Bounds on the magnetization of the Hubbard model on a chain with four-rings and four sites per cell at n = 1/2

Spin-½ electrons move on an infinite one-dimensional lattice with sites A, B, C and D in each cell. Each cell's bonds, with the far end's cell offset in brackets, are of three types:
  α: A–D
  β: B–D, C–D
  γ: A–D(1), D–A(1)
Coordination numbers are 3 for A, 1 for B and C, and 5 for D.

  H = −Σ_bonds t T_ij + Σ_sites U d_i,

with T_ij = Σ_σ (c†_iσ c_jσ + h.c.), n_i = n_i↑ + n_i↓ and d_i = n_i↑ n_i↓. Here t = 1 and U = 6. There are n = 1/2 electrons per site, or 2 per cell. Let m be twice the total Sᶻ per site, and e(m) the lowest energy per site at that m. How large can m be in a ground state, with and without a field term −b m?

Bounds are rounded outwards (lower ones down, upper ones up), the lines' intercepts down and trial values Φ up; a tiny safety margin can shift even round values. Percentages come from the printed numbers, and the percentage of saturation is rounded up.

Lower bounds come from Anderson's argument. In a symmetry-averaged state equivalent terms have equal means, so one cell of H − μ Σ n_i − 2bSᶻ has the same mean as any cluster operator h with the same total coefficient for each type of term. That mean is at least the lowest level of h over all particle numbers. The equivalent sites are B ~ C. The coefficients are optimized on the sites A0 B0 D0 A1, and then on A0 D0 A1 B1 C1 D1 A2 D2, there with T_ij and S_i·S_j allowed on further pairs (S_i the spin at i), in 11 s a point. Sites are named by position, so B1 is site B of cell 1. Upper bounds are from matrix-product states of bond dimension up to 56. The gap between the two is given relative to the energy 0.798 that the lowest trial state gains over uncorrelated sites, filled at random so as to minimize just the on-site terms. These have energy 0.

At m = 1/8, with sites numbered from 1 as listed, the coefficients on four sites, at μ = −0.58 and b = 0.67, round to
  h = −T_13 − 2 T_23 − 2 T_34 + 1.51 d_1 + 4.49 d_4 + 12 d_2 + 6 d_3 − 0.01 n_1 + 0.59 n_4 + 1.16 n_2 + 0.58 n_3 − 0.61 Sᶻ_1 − 0.73 Sᶻ_4 − 2.68 Sᶻ_2 − 1.34 Sᶻ_3.
With 0, 1, 2, … electrons the lowest levels are about 0.00, −3.06, −3.610, −3.611, −2.65, −0.43, 5.38, 13.59, 28.64. The proved minimum gives e ≥ [−3.6109 − 0.58 × 2 + 0.67 × 0.5]/4 ≥ −1.109.

At m = 3/8, the coefficients on four sites, at μ = −0.99 and b = 0.99, round to
  h = −T_13 − 2 T_23 − 2 T_34 + 0.43 d_1 + 5.57 d_4 + 12 d_2 + 6 d_3 + 0.42 n_1 + 0.57 n_4 + 1.98 n_2 + 0.99 n_3 − 0.84 Sᶻ_1 − 1.14 Sᶻ_4 − 3.96 Sᶻ_2 − 1.98 Sᶻ_3.
The levels are about 0.00, −3.000, −3.000, −3.000, −2.26, 0.12, 6.31, 15.46, 31.92. The proved minimum gives e ≥ [−3.0001 − 0.99 × 2 + 0.99 × 1.5]/4 ≥ −0.874.

The table's other lower bounds, including all those on 8 sites, come from separate certificates that are not shown. Unless stated otherwise, what follows uses the better lower bound in each row. Full polarization is m = 1/2. Each certificate holds at every m, as a line of slope b below e(m).
m | lower bound, 4 sites | lower bound, 8 sites | upper bound | gap | the better bound's line
0 | −1.144 | −0.841 | −0.798 | 5.4% | −0.841
1/8 | −1.109 | −0.829 | −0.757 | 9.0% | −0.858 + 0.231m
1/6 | −1.075 | −0.817 | −0.742 | 9.4% | −0.872 + 0.325m
1/4 | −0.997 | −0.784 | −0.716 | 8.5% | −0.91 + 0.504m
1/3 | −0.915 | −0.727 | −0.675 | 6.5% | −1.014 + 0.861m
3/8 | −0.874 | −0.690 | −0.646 | 5.5% | −1.033 + 0.913m
1/2 | −0.751 | −0.560 | −0.532 | 3.5% | –
At full polarization any large enough b will do, so no line is listed.

Without a field, no line may lie above a trial energy at the ground state's m. Here the state with m = 0 reaches −0.798, so m ≤ (−0.798 + 0.910)/0.504 ≤ 0.23. That is 46% of saturation at most. By convexity and spin reversal e(0) is the minimum, so full polarization costs at least −0.560 + 0.798 = 0.238 and at most −0.532 + 0.841 = 0.309 per site. To beat the state with m = 1/3, saturation needs b ≥ (−0.560 + 0.675)/(1/6) ≥ 0.690.

In a field, m minimizes e − bm. A line a + sm and a trial value Φ of e − bm then require a + (s − b)m ≤ Φ.
  At b = 0.2 the state with m = 0 reaches −0.798, so m ≤ (−0.798 + 1.014)/(0.861 − 0.2) ≤ 0.33.
  At b = 0.4 the state with m = 1/4 reaches −0.816, so m ≤ (−0.816 + 1.033)/(0.913 − 0.4) ≤ 0.43.
  At b = 0.5 the state with m = 1/3 reaches −0.841, so m ≤ (−0.841 + 1.033)/(0.913 − 0.5) ≤ 0.47.
  At b = 0.7 the state with m = 3/8 reaches −0.908, so m ≥ (−0.908 + 0.858)/(0.231 − 0.7) ≥ 0.10.

Convexity also brackets the field that holds a given m between chords (lower limits under 0.01 are left out):
  m = 1/8: b ≤ (−0.646 + 0.829)/0.25 ≤ 0.74
  m = 1/6: b ≤ (−0.646 + 0.817)/(5/24) ≤ 0.83
  m = 1/4: b ≥ (−0.784 + 0.798)/0.25 ≥ 0.05 and b ≤ (−0.532 + 0.784)/0.25 ≤ 1.01
  m = 1/3: b ≥ (−0.727 + 0.798)/(1/3) ≥ 0.21 and b ≤ (−0.532 + 0.727)/(1/6) ≤ 1.17
  m = 3/8: b ≥ (−0.690 + 0.798)/0.375 ≥ 0.28 and b ≤ (−0.532 + 0.690)/0.125 ≤ 1.27